Which orbitals give the best lower bound from a few operators: 4 electrons in 4 orbitals of malononitrile with its C4–N5 bond stretched to 2.25 Å

Malononitrile (C₃H₂N₂, SMILES N#CCC#N, with its heavy atoms numbered from the left), with its C4–N5 bond stretched from 1.14 to 2.25 Å. Its heavy atoms lie in the xy plane. We keep 4 electrons in 4 atom-centred combinations of RHF/6-31G orbitals, and freeze the other 30. They are 1 = p(C4), 2 = p(N5), 3 = pz(N5), 4 = pz(C4).

Let a_p and b_p remove an up and a down electron from orbital p, and E_pq = a_p†a_q + b_p†b_q. Then H = Σ h_pq E_pq + ½ Σ (pq|rs) (E_pq E_rs − δ_qr E_ps) is defined by these rounded integrals, with h_pq = h_qp and (pq|rs) = (qp|rs) = (rs|pq). Any others are set to zero. That can drop small repulsion integrals. With that and the rounding, this H is only a model of the active space. Energies are in millihartree.
h11 = −1111, h22 = −1854, h33 = −1881, h44 = −1083, h12 = −2, h34 = −17
(11|11) = 572, (11|22) = 230, (11|33) = 224, (11|44) = 528, (22|22) = 659, (22|33) = 605, (22|44) = 224, (33|33) = 687, (33|44) = 222, (44|44) = 605
(12|12) = 3, (14|14) = 30, (23|23) = 34
(11|12) = −14, (11|34) = −6, (22|12) = −16, (22|34) = −4, (33|12) = −15, (33|34) = −5, (44|12) = −13, (44|34) = −7

E₀ is the lowest energy of this finite-basis H for 4 electrons with total spin 0. ⟨H⟩ is linear in the moments γ_pq = ⟨E_pq⟩ and Γ(pq|rs) = ⟨E_pq E_rs⟩ − δ_qr γ_ps, the spin-free one- and two-electron reduced density matrices (RDMs). As H is real, we can take the state to be real, with γ_pq = γ_qp and Γ(pq|rs) = Γ(rs|pq) = Γ(qp|sr). Minimizing ⟨H⟩ over all values of the moments that meet a chosen set of necessary conditions is a semidefinite program, and gives a lower bound (the variational 2-RDM method, or bootstrap).

Our operators are the excitations E_pq, the triplet excitations M_pq = √6 b_p†a_q, the singlet pairs S_pq = b_q a_p + b_p a_q, the triplet pairs T_pq = √6 a_q a_p, the hole pairs S† and T†, and c_p = √2 a_p and c†. The square roots only clear fractions. Averaging a state over all directions of its spin leaves γ and Γ unchanged, so we always do so, for trial states too. Then γ and Γ determine the averages of our operators' products. Normal ordering gives
⟨E_pq†E_rs⟩ = δ_pr γ_qs + Γ(qp|rs)
⟨M_pq†M_rs⟩ = 3δ_pr γ_qs − Γ(qp|rs) − 2Γ(qs|rp)
⟨S_pq†S_rs⟩ = Γ(pr|qs) + Γ(ps|qr)
⟨T_pq†T_rs⟩ = Γ(pr|qs) − Γ(ps|qr)
⟨c_p†c_q⟩ = γ_pq
For holes, add 2δ_pq w_rs + 2δ_rs w_pq − δ_ps w_rq − δ_rq w_ps to each Γ(pq|rs), where w = δ − γ.

The N-representability conditions that we impose are:
- Sum rules, two for the number of electrons and one for the total spin: Σ γ_pp = 4, Σ_r Γ(pq|rr) = 3γ_pq and Σ_r Γ(pr|rq) = 0.
- Box bounds: 0 ≤ γ_pp ≤ 2, 0 ≤ Γ(pp|qq) ≤ 4, and any other γ is within ±1 and Γ within ±2.
- ⟨A†A⟩ ≥ 0 for each single operator A above.
- The square O†O has ⟨O†O⟩ ≥ 0 for every real combination O of the operators in a chosen basis, so that their moment matrix ⟨A†B⟩ is positive semidefinite. It has a block for each type of operator, and the constant 1 counts as type E. Complete blocks give the P (S, T), Q (S†, T†) and G (E, M) conditions.

This H is small enough to diagonalize, so we do that first. To make a trial state, we take the main kets of the exact lowest state, and optimize and round their amplitudes. This trial state, which we don't normalize, gives an upper bound. In its kets, pq creates the singlet pair a_p†b_q† + a_q†b_p†, and pp creates a_p†b_p†.
ψ = 20|12 33⟩ + 11|22 34⟩ + 6|22 33⟩ + 5|11 33⟩ + 4|12 34⟩ + |22 44⟩
Its energy is U ≈ −4219.610. The orbitals hold 0.78, 1.22, 1.74 and 0.26 electrons. By the gap we mean U minus the lower bound, and by a gain or loss a rise or fall of the lower bound. We also solve with complete blocks beforehand, and use that bound and E₀ to judge our progress and decide when to stop.

We start with an empty basis. The bound is then −4898.

A complete block is the same condition in any orbitals, but a few operators are not, and nor are the box bounds. We add up to 17 operators in these orbitals, and then start again in localized orbitals that span the same space. To set that budget, we made a first run in each set of orbitals, not shown here. Each could go past 12 operators while its gap was still large, but had to stop once it had 24 or more. They added 17 and 22 respectively. We took the smallest number, but at least 12. At each step we look for single operators or small groups that would rule out the current minimizer, and shortlist them, mainly by cheap estimates that use ψ. We try each candidate by solving again, and keep the one that raises the bound most per operator. Those that we show or work through are picked afterwards: the winner, and a sample that favours large gains and violations. Choices are made before rounding, and ties or very near ties are broken arbitrarily. Gains, losses and computed bounds follow from the rounded gaps, so a very small gain or loss shows as zero. Moments, matrix entries, weights and other diagnostics are each rounded from unrounded values, so they can disagree in the last digits, or show as zero when small. Numbers are computed in floating point unless they are called proved. Proved bounds are rounded outwards, and the windows between them come from the printed numbers, as do percentages. By the minimizer we mean the optimal moments, taken near their analytic centre if they aren't unique.

The dual solution is a certificate: it writes ⟨H⟩ as the bound plus nonnegative terms, such as weighted squares. A term's slack is its value in ψ, so the slacks add up to the gap and show where the bound, or ψ, falls short. In a tight certificate, an operator's square can therefore have a large weight only if the operator nearly annihilates ψ. A certificate's split into squares isn't unique, so squares that we quote in different places can come from different splits.

Step 1. The gap is 678. We try 22 candidates, and show 12.
Terms with most slack, taking at most one from each block: 34(2 + Γ(23|23)) has 68; 30(2 + Γ(14|14)) has 60; 88(1 − γ12) has 42.
(a) The minimizer has Γ(12|44) = −2 (0.15 in ψ; coefficient −26 in ⟨H⟩, counting every term with this moment), Γ(14|42) = −1.5 (−0.08 in ψ; coefficient 0 in ⟨H⟩), γ12 = 1 (0.53 in ψ; coefficient −4 in ⟨H⟩), γ11 = 1, γ22 = 1, Γ(11|44) = 0, Γ(14|41) = 0, Γ(22|44) = 1 and Γ(24|42) = 1. For O = M42 − 0.8 M41,
⟨O†O⟩ = [3γ22 − 2Γ(22|44) − Γ(24|42)] + 0.64[3γ11 − 2Γ(11|44) − Γ(14|41)] − 1.6[3γ12 − 2Γ(12|44) − Γ(14|42)] = 0.00 + 1.92 − 13.60 = −11.68, against 2.2 in ψ.
Adding M41 and M42 would constrain γ12 and Γ(12|44), whose box-bound terms have slack 42 + 4 = 46. They gain 5. The new minimizer satisfies this square mainly by moving Γ(12|44) from −2 to 0.66.
(b) The minimizer has Γ(23|23) = −2 (0.00 in ψ; coefficient 34 in ⟨H⟩), Γ(33|33) = 0 (1.47 in ψ) and Γ(22|22) = 0. For O = S22 + S33,
⟨O†O⟩ = 2Γ(22|22) + 2Γ(33|33) + 4Γ(23|23) = 0.00 + 0.00 − 8.00 = −8.00, against 3.9 in ψ.
Adding S22 and S33 would constrain Γ(23|23), whose box-bound term has slack 68. They gain 68.
Gains from other candidates: the constant and E21 → 1; E21 and E22 → 9; E23 and E32 → 34; E43 and E44 → 9; M14 and M41 → 30; M23 and M24 → 5; M23 and M32 → 34; S11 and S44 → 60; S11† and S44† → 60; S22† and S33† → 68.
We keep S22 and S33.

Step 2. The gap is 610. We try 22 candidates, and show 4.
The off-diagonal moments that lower the minimizer's energy most, relative to ψ, are Γ(14|14) = −2 (0.00 in ψ; coefficient 30 in ⟨H⟩), Γ(12|22) = 2 (0.36 in ψ; coefficient −32 in ⟨H⟩), Γ(12|33) = 2 (0.90 in ψ; coefficient −30 in ⟨H⟩) and Γ(34|44) = 2 (0.02 in ψ; coefficient −14 in ⟨H⟩).
Gains from some candidates: M14 and M41 → 30; S11 → 6; S12 → 10; S11† and S44† → 60.
A larger group can help where its members can't. So when progress is slow, we may also add many of a block's operators at once, and repeatedly drop those that the certificate needs least. Of the groups along the way that are small enough for one step (never over 14) and keep over 15% of the gain that the pruning starts with, we take the one that gains most per operator. Blocks that are hardly violated or lack fewer than four operators are left out. A dash means that the operators added gain too little to be worth pruning, or that pruning left no such group.
block | lowest eigenvalue if complete | missing operators | gain from all | group left by pruning | its gain | per operator
E | −7.5 | 17 | 559 | 1, E22, E33 | 360 | 120
M | −11 | 16 | 218 | M14, M24, M41, M42 | 120 | 30
S | −7.6 | 8 | 213 | S11, S12, S13, S14, S23, S24, S34, S44 | 213 | 27
S† | −6.0 | 10 | 211 | S11†, S12†, S13†, S14†, S22†, S23†, S24†, S33†, S34†, S44† | 211 | 21
T | −5.0 | 6 | 130 | T13, T14, T23, T24 | 130 | 33
T† | −5.0 | 6 | 130 | T13†, T14†, T23†, T24† | 130 | 33
We keep the constant, E22 and E33.

Step 3. The gap is 250.1. We try 22 candidates, and show 9.
Slack in each block or other part of the certificate, leaving out any that rounds to zero: box bounds 176, single operators 8, E 33, S 33.
Terms with most slack: 30(2 + Γ(14|14)) has 60; 88(1 − γ12) has 42; 64(1 − γ34) has 38.
(a) The minimizer has Γ(22|34) = −2 (0.54 in ψ; coefficient −8 in ⟨H⟩), γ34 = 1 (0.41 in ψ; coefficient −34 in ⟨H⟩), γ33 = 1.45, γ44 = 0.08, Γ(22|33) = 1.88, Γ(22|44) = 0.08, Γ(23|32) = −0.96, Γ(23|42) = −1.5 and Γ(24|42) = 0.08. For O = M24 − 0.9 M23,
⟨O†O⟩ = [3γ44 − 2Γ(22|44) − Γ(24|42)] + 0.81[3γ33 − 2Γ(22|33) − Γ(23|32)] − 1.8[3γ34 − 2Γ(22|34) − Γ(23|42)] = 0.00 + 1.26 − 15.30 = −14.04, against 1.2 in ψ.
Adding M23 and M24 would constrain γ34 and Γ(22|34), whose box-bound terms have slack 38 + 5 = 43. They gain 5.2. The new minimizer satisfies this square mainly by moving Γ(22|34) from −2 to 0.59.
(b) The minimizer has Γ(14|14) = −2 (0.00 in ψ; coefficient 30 in ⟨H⟩), γ11 = 1, Γ(11|44) = 0.05 and Γ(14|41) = −0.05. For O = M14 − 0.8 M41,
⟨O†O⟩ = [3γ44 − 2Γ(11|44) − Γ(14|41)] + 0.64[3γ11 − 2Γ(11|44) − Γ(14|41)] + 4.8Γ(14|14) = 0.19 + 1.89 − 9.60 = −7.52, against 2.2 in ψ.
Adding M14 and M41 would constrain Γ(14|14), whose box-bound term has slack 60. They gain 48.9.
(c) The minimizer has Γ(12|22) = 2 (0.36 in ψ; coefficient −32 in ⟨H⟩), Γ(12|12) = −2 (0.05 in ψ; coefficient 3 in ⟨H⟩), γ12 = 1, γ22 = 1.46, Γ(12|21) = −0.05 and Γ(22|22) = 0.93. For O = E21 + 0.8 E12 − 0.8 E22,
⟨O†O⟩ = [γ11 + Γ(12|21)] + 0.64[γ22 + Γ(12|21)] + 0.64[γ22 + Γ(22|22)] + 1.6Γ(12|12) − 1.6[γ12 + Γ(12|22)] − 1.28Γ(12|22) = 0.95 + 0.90 + 1.53 − 3.20 − 4.80 − 2.56 = −7.18, against 2.1 in ψ.
Adding E12 and E21 would constrain γ12, Γ(12|22), Γ(12|12) and Γ(12|33), whose box-bound terms have slack 42 + 7 + 6 + 2 = 57. They gain 75.4, and separately they gain 2.7 and 9.2.
Gains from other candidates: E12 → 2.7; E34 → 19.7; M12 and M22 → 6.9; S11 → 5.9; S11 and S44 → 65.9; S11† and S44† → 38.1.
We keep E12 and E21.

Step 4. The gap is 174.7. We try 22 candidates, and show 11.
Terms with most slack: 30(2 + Γ(14|14)) has 60; 64(1 − γ34) has 38; the square of S22 + 0.79 S33 with weight 11 has 30.
(a) The minimizer has Γ(14|14) = −2 (0.00 in ψ; coefficient 30 in ⟨H⟩), γ11 = 1, γ44 = 0.08, Γ(11|44) = 0.07 and Γ(14|41) = −0.07. For O = M14 − 0.8 M41,
⟨O†O⟩ = [3γ44 − 2Γ(11|44) − Γ(14|41)] + 0.64[3γ11 − 2Γ(11|44) − Γ(14|41)] + 4.8Γ(14|14) = 0.17 + 1.88 − 9.60 = −7.55, against 2.2 in ψ.
Adding M14 and M41 would constrain Γ(14|14), whose box-bound term has slack 60. They gain 47.9.
(b) The minimizer has γ34 = 1 (0.41 in ψ; coefficient −34 in ⟨H⟩) and γ33 = 1.57. For O = c4 − 0.5 c3,
⟨O†O⟩ = γ44 + 0.25γ33 − γ34 = 0.08 + 0.39 − 1.00 = −0.53, against 0.29 in ψ.
Adding c3 and c4 would constrain γ34, whose box-bound term has slack 38. They gain 11.5.
(c) The minimizer has Γ(22|34) = −2 (0.54 in ψ; coefficient −8 in ⟨H⟩) and Γ(12|44) = −1.70 (0.15 in ψ; coefficient −26 in ⟨H⟩). For A = M24, B = M23 and C = M14,
⟨A†A⟩ = 3γ44 − 2Γ(22|44) − Γ(24|42) = 0.07
⟨A†B⟩ = 3γ34 − 2Γ(22|34) − Γ(23|42) = 8.5, ⟨B†B⟩ = 3γ33 − 2Γ(22|33) − Γ(23|32) = 1.87
⟨A†C⟩ = −2Γ(12|44) − Γ(14|42) = 4.60, ⟨B†C⟩ = −2Γ(12|34) − Γ(14|32) = 0, ⟨C†C⟩ = 3γ44 − 2Γ(11|44) − Γ(14|41) = 0.17
So O = A − 0.8B − 0.5C has ⟨O†O⟩ = −17, against 0.3 in ψ.
Adding M14, M23 and M24 would constrain γ34 and Γ(22|34), whose box-bound terms have slack 38 + 5 = 43. They gain 7.6.
Gains from other candidates: E34 → 16.6; E43 → 13.6; E44 → 6.9; M12 and M21 → 11.1; M21, M34 and M44 → 11.6; M22, M34 and M44 → 10.6; M23 and M24 → 5.1; S11† and S44† → 36.0.
We keep M14 and M41. The new certificate has M41 in the square of M14 − 0.72 M41, with weight 6.9, and its cross terms with M41 supply all of the coefficient 30 of Γ(14|14) in ⟨H⟩.

In tables, O combines the new operators, and perhaps some already in the basis, so that its square has a negative average at the minimizer.

Step 5. The gap is 126.8. We try 22 candidates, and show 8.
Off the diagonal, the energy is lowered most by Γ(11|12) = 2 (0.17 in ψ; coefficient −28 in ⟨H⟩), Γ(23|23) = −0.88 (0.00 in ψ; coefficient 34 in ⟨H⟩) and Γ(34|44) = 2 (0.02 in ψ; coefficient −14 in ⟨H⟩).
add | O | ⟨O†O⟩ | in ψ | gain
E11 | E11 − 0.7 E12 − 0.7 E21 | −5.0 | 1.4 | 4.0
E43, E44 | E44 − 0.8 E43 | −3.2 | 0.86 | 22.6
M24 | M24 − 0.9 M14 | −7.2 | 1.1 | 2.3
M34, M44 | M34 + 0.9 M44 | −10 | 0.5 | 9.7
M42 | M41 − 0.9 M42 | −6.4 | 2.2 | 1.9
S11 | S11 + 0.7 S22 | −2.2 | 0.70 | 11.2
S22†, S33† | S22† + S33† | −3.5 | 0.09 | 28.8
T23†, T24† | T23† + 0.8 T24† | −4.3 | 0.87 | 4.9
We keep S22† and S33†.

Steps 6 to 10, showing only what we keep:
step | gap | add | O | ⟨O†O⟩ | in ψ | gain
6 | 98.0 | E43 | E22 + 0.9 E43 − 1 | −3.5 | 2.1 | 13.3
7 | 84.7 | E34 | E34 − 0.7 E33 | −1.8 | 1.0 | 29.6
8 | 55.1 | S11† | S22† + 0.7 S11† | −1.4 | 0.70 | 9.9
9 | 45.2 | E11 | E11 − 0.6 E12 − 0.6 E21 | −3.9 | 1.1 | 7.1
10 | 38.1 | S11, S44 | S11 + S44 | −2.1 | 0.09 | 19.5

With 17 operators added, the bound is −4238.21 and the gap is 18.60.

The sum-of-squares certificate for the conditions that we chose, rounded to rational numbers and verified in exact arithmetic, proves E₀ ≥ −4238.22. These are some of its main squares:
weight | operator | slack
316 | E22 + 0.96 E33 − 0.13 E21 − 2.76 + … | 5.3
15 | E11 − 0.4 E12 + 0.33 E43 − 0.82 + … | 3.2
12 | E33 − 0.5 E34 + 0.42 E43 − 1.58 + … | 2.8
To see why E11 and the constant go together, note that E11|12 33⟩ = |12 33⟩. So this ket of ψ is annihilated by E11 − 1. Its square averages to 0.26 in ψ, against 0.83 for E11 alone.

With the trial state, we have proved −4238.22 ≤ E₀ ≤ −4219.61, a window of 18.61. Our earlier diagonalization gave E₀ ≈ −4220.82, so the lower bound is off by 17.40 and the upper by 1.21.

Now take localized orbitals. In terms of the first set of orbitals χ, they are:
1 = π(C4–N5) ≈ 0.72χ1 + 0.70χ2
2 = pz(N5) ≈ 0.99χ3 + 0.10χ4
3 = π*(C4–N5) ≈ 0.70χ1 − 0.72χ2
4 = pz(C4) ≈ −0.10χ3 + 0.99χ4
The integrals are rounded afresh, so E₀ may change a little:
h11 = −1474, h22 = −1876, h33 = −1491, h44 = −1088, h13 = 372, h24 = 65
(11|11) = 394, (11|22) = 394, (11|33) = 420, (11|44) = 368, (22|22) = 675, (22|33) = 433, (22|44) = 231, (33|33) = 457, (33|44) = 387, (44|44) = 600
(12|12) = 15, (13|13) = 193, (14|14) = 14, (23|23) = 18, (24|24) = 9, (34|34) = 16
(11|13) = −15, (11|24) = −7, (22|13) = −187, (22|24) = −52, (33|13) = −28, (33|24) = −11, (44|13) = 149, (44|24) = 31
(12|23) = −16, (12|34) = 4, (13|24) = 34, (14|23) = 3, (14|34) = 14

As before, we first diagonalize H, solve with complete blocks, and make a trial state:
ψ = 50|11 22⟩ − 28|22 33⟩ + 11|11 24⟩ − 9|13 24⟩ + 6|24 33⟩ − 4|13 22⟩
Its energy is U ≈ −4214.788, and its correlation energy, counted from its first ket, is 130. The orbitals hold 1.48, 1.84, 0.52 and 0.16 electrons.

With the same starting basis, the bound is −7483.

Step 1. The gap is 3268. We try 22 candidates, and show 10.
Terms with most slack: 382(2 + Γ(13|44)) has 705; 290(2 − Γ(13|22)) has 651; 492(1 + γ13) has 394.
(a) The minimizer has γ13 = −1 (−0.20 in ψ; coefficient 744 in ⟨H⟩) and Γ(13|22) = 2 (−0.24 in ψ; coefficient −374 in ⟨H⟩). For A = T12† and B = T23†,
⟨A†A⟩ = 6 − 3γ11 − 3γ22 + Γ(11|22) − Γ(12|21) = 0
⟨A†B⟩ = 3γ13 + Γ(12|23) − Γ(13|22) = −3, ⟨B†B⟩ = 6 − 3γ22 − 3γ33 + Γ(22|33) − Γ(23|32) = 0
So O = A + B has ⟨O†O⟩ = −6.0, against 0.02 in ψ.
Adding T12† and T23† would constrain Γ(13|22), γ13 and Γ(12|23), whose box-bound terms have slack 651 + 394 + 113 = 1158. They gain 492.
(b) The minimizer has Γ(13|22) = 2 (−0.24 in ψ; coefficient −374 in ⟨H⟩) and Γ(12|23) = 2 (0.12 in ψ; coefficient −32 in ⟨H⟩). For A = S12† and B = S23†,
⟨A†A⟩ = 2 − γ11 − γ22 + Γ(11|22) + Γ(12|21) = 0
⟨A†B⟩ = −γ13 + Γ(12|23) + Γ(13|22) = 5, ⟨B†B⟩ = 2 − γ22 − γ33 + Γ(22|33) + Γ(23|32) = 0
So O = A − B has ⟨O†O⟩ = −10, against less than 0.1 in ψ.
Adding S12† and S23† would constrain Γ(13|22), γ13 and Γ(12|23), whose box-bound terms have slack 651 + 394 + 113 = 1158. They gain 591.
(c) The minimizer has Γ(13|22) = 2 (−0.24 in ψ; coefficient −374 in ⟨H⟩), γ13 = −1 (−0.20 in ψ; coefficient 744 in ⟨H⟩), Γ(12|23) = 2 (0.12 in ψ; coefficient −32 in ⟨H⟩), γ11 = 2, γ33 = 0, Γ(11|22) = 4, Γ(12|21) = −2, Γ(22|33) = 0 and Γ(23|32) = 0. For O = M21 + M23,
⟨O†O⟩ = [3γ11 − 2Γ(11|22) − Γ(12|21)] + [3γ33 − 2Γ(22|33) − Γ(23|32)] + 2[3γ13 − Γ(12|23) − 2Γ(13|22)] = 0.00 + 0.00 − 18.00 = −18.00, against less than 0.1 in ψ.
Adding M21 and M23 would constrain Γ(13|22), γ13 and Γ(12|23), whose box-bound terms have slack 651 + 394 + 113 = 1158. They gain 584.
Gains from other candidates: E13, E42 and E44 → 796; E13 and E44 → 476; M14 and M23 → 24; M21, M23 and M41 → 640; M22 and M24 → 242; S11† and S33† → 243; T14 and T34 → 492.
We keep S12† and S23†.

Step 2. The gap is 2677. We try 22 candidates, and show 6.
Off the diagonal, the energy is lowered most by Γ(13|22) = 2 (−0.24 in ψ; coefficient −374 in ⟨H⟩), Γ(13|44) = −2 (−0.15 in ψ; coefficient 298 in ⟨H⟩), Γ(13|13) = −2 (−0.64 in ψ; coefficient 193 in ⟨H⟩) and Γ(13|31) = −1.25 (0.09 in ψ; coefficient 193 in ⟨H⟩).
add | O | ⟨O†O⟩ | in ψ | gain
E13, E24, E31, E44 | E13 + E24 + E31 + 0.9 E44 | −22 | 0.3 | 1709
E13, E44 | E13 + 0.9 E44 | −3.2 | 0.47 | 625
M22, M24 | M24 + 0.8 M22 | −12 | 0.3 | 228
S11†, S22†, S33†, S44† | S22† + S33† + 0.9 S11† + 0.9 S44† | −41 | 3.9 | 448
S14† | S14† + 0.9 S23† | −6.2 | 0.74 | 27
T14, T34 | T14 + T34 | −8.0 | 0.02 | 490
We keep E13, E24, E31 and E44. Note that E13|22 33⟩ = E31|11 22⟩. These kets have amplitudes −28 and 50 in ψ, so they cancel in E13 + 0.56 E31. Its square averages to 0.39 in ψ, against 0.61 for E13 alone. The new certificate has E31 in the square of E44 + 0.89 E13 + 0.85 E31 + 0.31 E24, with weight 128, and its cross terms with E31 supply all of the coefficient 193 of Γ(13|13) in ⟨H⟩.

Step 3. The gap is 968. We try 22 candidates, and show 10.
Terms with most slack: 108(2 − Γ(14|43)) has 208; 61(2 − Γ(22|24)) has 107.
Off the diagonal, the energy is lowered most by Γ(13|22) = 2 (−0.24 in ψ; coefficient −374 in ⟨H⟩), Γ(13|44) = −0.92 (−0.15 in ψ; coefficient 298 in ⟨H⟩), Γ(22|24) = 2 (0.23 in ψ; coefficient −104 in ⟨H⟩) and γ24 = −0.97 (0.23 in ψ; coefficient 130 in ⟨H⟩).
add | O | ⟨O†O⟩ | in ψ | gain
E11 | E11 + 0.8 E24 + 0.8 E31 | −3.8 | 4.1 | 100
E11, E22, E42 | E42 + 0.9 E24 + 0.8 E11 − 0.7 E22 | −12 | 3.6 | 352
E22 | E13 − E22 + 0.7 E44 | −5.4 | 4.3 | 127
E22, E33, E42 | E42 + 0.9 E24 + 0.7 E33 − 0.6 E22 | −11 | 2.1 | 246
M12, M23, M43 | M12 + 0.9 M23 − 0.8 M43 | −23 | 2.1 | 81
M13, M22, M24 | M24 + 0.8 M22 − 0.4 M13 | −15 | 0.5 | 181
M22, M24 | M24 + 0.8 M22 | −12 | 0.3 | 167
S22†, S24† | S22† − 0.9 S24† | −10 | 0.3 | 216
S34† | S34† + 0.8 S23† | −2.0 | 1.0 | 8
T14, T34 | T14 + 0.9 T34 | −4.7 | 0.03 | 203
We keep E22, which counts the electrons in pz(N5).

Step 4. The gap is 841. We try 22 candidates, and show 9.
(a) The minimizer has Γ(11|13) = −2 (−0.20 in ψ; coefficient −30 in ⟨H⟩), γ13 = −1 (−0.20 in ψ; coefficient 744 in ⟨H⟩), Γ(13|31) = −0.77 (0.09 in ψ; coefficient 193 in ⟨H⟩), γ11 = 1.46, γ33 = 1.18 and Γ(11|11) = 0.92. For O = E13 + 0.7 E11,
⟨O†O⟩ = [γ33 + Γ(13|31)] + 0.49[γ11 + Γ(11|11)] + 1.4[γ13 + Γ(11|13)] = 0.41 + 1.17 − 4.20 = −2.62, against 1.5 in ψ.
Adding E11 would constrain Γ(11|24), Γ(11|13), γ13 and Γ(11|44), whose box-bound terms have slack 115 + 47 + 43 + 1 = 206. It gains 151.
(b) The minimizer has Γ(22|24) = 1.18 (0.23 in ψ; coefficient −104 in ⟨H⟩), γ24 = −0.97 (0.23 in ψ; coefficient 130 in ⟨H⟩), Γ(22|22) = 0 (1.68 in ψ), γ22 = 1, γ44 = 0.36 and Γ(24|42) = −0.18. For O = E24 − 0.6 E22 + 0.9,
⟨O†O⟩ = [γ44 + Γ(24|42)] + 0.36[γ22 + Γ(22|22)] + 0.81 − 1.2[γ24 + Γ(22|24)] + 1.8γ24 − 1.08γ22 = 0.18 + 0.36 + 0.81 − 0.25 − 1.75 − 1.08 = −1.73, against 0.27 in ψ.
Adding the constant would constrain γ13, whose box-bound term has slack 43. It gains 392.
(c) The minimizer has Γ(14|43) = 2 (0.08 in ψ; coefficient 28 in ⟨H⟩), Γ(11|33) = 1.88 (0.09 in ψ), Γ(13|44) = −0.38 and Γ(44|44) = 0.36. For O = M44 + 0.9 M13,
⟨O†O⟩ = [3γ44 − 3Γ(44|44)] + 0.81[3γ33 − 2Γ(11|33) − Γ(13|31)] − 1.8[Γ(13|44) + 2Γ(14|43)] = 0.00 + 0.45 − 6.52 = −6.07, against 1.5 in ψ.
Adding M13 and M44 would constrain Γ(14|43), whose box-bound term has slack 182. They gain 101.
Gains from other candidates: M12, M23 and M43 → 88; S13 and S44 → 42; S14 and S34 → 76; S13† and S22† → 63; S34† → 8; T14 and T34 → 174.
We keep the constant.

Step 5. The gap is 449. We try 22 candidates, and show 8.
Slack by part: box bounds 411, single operators 18, E 20.
Terms with most slack: 32(2 − Γ(12|32)) has 64; 28(2 + Γ(14|34)) has 56.
Off the diagonal, the energy is lowered most by γ13 = −0.50 (−0.20 in ψ; coefficient 744 in ⟨H⟩), γ24 = −1 (0.23 in ψ; coefficient 130 in ⟨H⟩), Γ(13|44) = −0.48 (−0.15 in ψ; coefficient 298 in ⟨H⟩) and Γ(13|33) = 1.50 (0.00 in ψ; coefficient −56 in ⟨H⟩).
add | O | ⟨O†O⟩ | in ψ | gain
E11 | E13 + 0.9 E11 + 0.7 E31 | −4.3 | 1.8 | 51
E42 | E44 + 0.9 E42 + 0.8 E24 | −4.7 | 2.4 | 50
M12, M21, M43 | M12 − 0.7 M43 − 0.6 M21 | −15 | 1.9 | 47
M12, M34, M43 | M43 − 0.7 M12 − 0.6 M34 | −15 | 1.9 | 49
M12, M43 | M12 − M43 | −12 | 2.8 | 18
M21, M32 | M21 + 0.8 M32 | −6.3 | 2.9 | 42
S13, S44 | S44 + 0.9 S13 | −6.4 | 0.15 | 52
S22†, S33†, S44† | S22† + S44† + 0.9 S33† | −20 | 5.6 | 78
We keep E11, which counts the electrons in π(C4–N5).

Step 6. The gap is 398. We try 22 candidates, and show 10.
add | O | ⟨O†O⟩ | in ψ | gain
E42 | E42 + E44 + 0.8 E24 | −4.7 | 2.8 | 66
M12, M21, M43 | M12 − 0.8 M43 − 0.6 M21 | −16 | 2.1 | 42
M12, M23 | M12 + M23 | −11 | 1.6 | 57
M12, M34, M43 | M43 − 0.8 M12 − 0.6 M34 | −16 | 2.1 | 44
M14, M43 | M14 − M43 | −11 | 1.6 | 50
S13, S22 | S22 − 0.9 S13 | −6.4 | 3.5 | 56
S13, S44 | S44 + 0.9 S13 | −6.5 | 0.15 | 52
S33, S44 | S33 + S44 | −8.0 | 0.87 | 32
S14† | S14† + 0.7 S23† | −0.81 | 0.66 | 4
S22†, S33†, S44† | S22† + S44† + 0.8 S33† | −19 | 5.1 | 79
We keep E42, which moves an electron from pz(N5) to pz(C4). The new certificate has E42 in the square of E13 + 0.95 E44 + 0.11 E42 + 1.14 + …, with weight 95, and its cross terms with E42 supply 44 of the coefficient 130 of γ24 in ⟨H⟩.

Steps 7 to 10, showing only what we keep:
step | gap | add | O | ⟨O†O⟩ | in ψ | gain
7 | 332 | S13†, S22† | S22† − 0.9 S13† | −6.4 | 0.15 | 63
8 | 269.4 | S11†, S33†, S44† | S11† + S44† + 0.8 S33† | −14 | 3.9 | 169.8
9 | 99.6 | S24† | S13† + S24† | −6.7 | 0.50 | 28.6
10 | 71.0 | S34† | S12† + 0.8 S34† | −3.5 | 0.56 | 13.6

With 17 operators added, the bound is −4272.2 and the gap is 57.4.

The sum-of-squares certificate for the conditions that we chose, rounded to rational numbers and verified in exact arithmetic, proves E₀ ≥ −4272.2. These are some of its main squares:
weight | operator | slack
127 | E13 + 0.84 E44 − 0.62 E22 + 1.01 + … | 3
27 | S13† − 0.4 S11† + 0.27 S44† − 0.23 S33† + … | 7
8.7 | S11† + 0.85 S33† + 0.72 S44† + 0.19 S24† | 20
Note that S11†|22 33⟩ = S33†|11 22⟩. These kets have amplitudes −28 and 50 in ψ, so they cancel in S11† + 0.56 S33†. Its square averages to 0.30 in ψ, against 0.87 for S11† alone.

With the trial state, we have proved −4272.2 ≤ E₀ ≤ −4214.7, a window of 57.5, or 44% of ψ's correlation energy. Our earlier diagonalization gave E₀ ≈ −4216.0, so the lower bound is off by 56.2 and the upper by 1.3.

Each set of orbitals has its own trial state, and complete blocks would leave them gaps of 8.57 and 8.96. So to compare them, we give how far each gap is above that:
operators added, at most | atom-centred orbitals | localized orbitals
0 | 669 | 3259
3 | 601 | 2668
7 | 166.1 | 832
10 | 118.2 | 323
14 | 36.6 | 260.4
17 | 10.03 | 48.4